A sum of squares for the transverse-field Ising model on an infinite chain of period two

Each site has a spin ½ with Pauli matrices X, Y, Z, and a string is a product of these. H is the sum of h over all shifts of the site numbers by multiples of 2. Enclose the ground-state energy per cell, e₀, for
  (a) h = −Z₁Z₂ − 4Z₂Z₃ − 4X₁ − 4X₂
  (b) h = 2Z₁Z₂ + Z₂Z₃ − X₁ − X₂

Bounds are rounded outwards (lower ones down, upper ones up). Unless stated otherwise, percentages come from the rounded numbers as printed.

(a) Giving each term its own lowest eigenvalue, e₀ ≥ −13. The aim is to write the energy as a constant plus squares A†A, whose means cannot be negative. H is unchanged by shifts. Average the ground state over them, and write ≃ between operators that then have equal means. In A†A, two strings with real coefficients leave a cross term only if they commute, and a relative factor i reverses that. Take
  A₁ = 5 − 6X₂ − 2iZ₁Y₂ − 3iZ₂Y₃
    A₁†A₁ = 74 − 60X₂ − 24Z₁Z₂ + 36Y₂Y₃
  A₂ = 6Z₂ − 8Z₃ − 3iY₂ + 6iY₃
    A₂†A₂ = 145 − 96Z₂Z₃ − 36X₂ − 96X₃ − 36Y₂Y₃ ≃ 145 − 96Z₂Z₃ − 36X₂ − 96X₁ − 36Y₂Y₃
Let W = A₁†A₁ + A₂†A₂, and compare it with the energy term by term:
operator | coefficient in W | in 24h
Z₁Z₂ | −24 | −24
Z₂Z₃ | −96 | −96
X₁ | −96 | −96
X₂ | −60 − 36 = −96 | −96
Y₂Y₃ | 36 − 36 = 0 | 0
1 | 74 + 145 = 219 | 0
So 24h ≃ W − 219. As ⟨W⟩ ≥ 0, e₀ ≥ −73/8 = −9.125.

For an upper bound, take the state (unnormalized, with Z = 1 on ↑), repeated every two sites:
  5|↑↑⟩ + 3|↑↓⟩ + 3|↓↑⟩ + 5|↓↓⟩ on sites 2 and 3, with ⟨X₂⟩ = ⟨X₃⟩ = 15/17, ⟨Z₂⟩ = ⟨Z₃⟩ = 0, ⟨Z₂Z₃⟩ = 8/17
A term's mean is the product of its parts' means in the blocks. This gives ⟨h⟩ = −4·(8/17) − 4·(15/17) − 4·(15/17) = −152/17 ≤ −8.9411.

Hence −9.125 ≤ e₀ ≤ −8.9411, a gap of 2.1% of the trial energy's depth below the spectrum's mean (at 0). A ring of 12 sites gives −9.022 (uncertified). Of the unrounded lower bound's slack in that ring, in shares rounded to add up, the squares in turn hold 72%, 28%.

(b) Term by term, e₀ ≥ −5. Average as before. Take
  A₁ = 6 + 4Z₁Z₂ + Z₂Z₃ − 2X₁ − 2X₂
    A₁² = 61 + 48Z₁Z₂ + 12Z₂Z₃ − 24X₁ − 24X₂ + 8Z₁Z₃ − 4X₁Z₂Z₃ + 8X₁X₂
  A₂ = Z₄Z₅ + 4X₃ − 2X₄ − 3iZ₂Y₃
    A₂†A₂ = 30 + 8X₃Z₄Z₅ − 16X₃X₄ + 24Z₂Z₃ ≃ 30 + 8X₁Z₂Z₃ − 16X₁X₂ + 24Z₂Z₃
Let W = 2A₁² + A₂†A₂:
operator | in W | in 48h
Z₁Z₂ | 2·48 = 96 | 96
Z₂Z₃ | 2·12 + 24 = 48 | 48
X₁ | 2·(−24) = −48 | −48
X₂ | 2·(−24) = −48 | −48
Z₁Z₃ | 2·8 = 16 | 0
X₁Z₂Z₃ | 2·(−4) + 8 = 0 | 0
X₁X₂ | 2·8 − 16 = 0 | 0
1 | 2·61 + 30 = 152 | 0
So 48h ≃ W − 152 − 16Z₁Z₃. As ⟨W⟩ ≥ 0 and no string's mean exceeds 1 in size, e₀ ≥ (−152 − 16)/48 = −7/2 = −3.5.

For an upper bound, take these blocks side by side, repeated every two sites:
  |↑⟩ + 6|↓⟩ on site 1, with ⟨X₁⟩ = 12/37, ⟨Z₁⟩ = −35/37
  6|↑⟩ + |↓⟩ on site 2, with ⟨X₂⟩ = 12/37, ⟨Z₂⟩ = 35/37
This gives ⟨h⟩ = 2·(−35/37)·(35/37) + (35/37)·(−35/37) − 12/37 − 12/37 = −4563/1369 ≤ −3.3330.

Hence −3.5 ≤ e₀ ≤ −3.3330, a gap of 5.0% of the trial energy's depth below the spectrum's mean (at 0). A ring of 12 sites gives −3.349. The squares hold 22%, 45%, and the leftover terms 33%.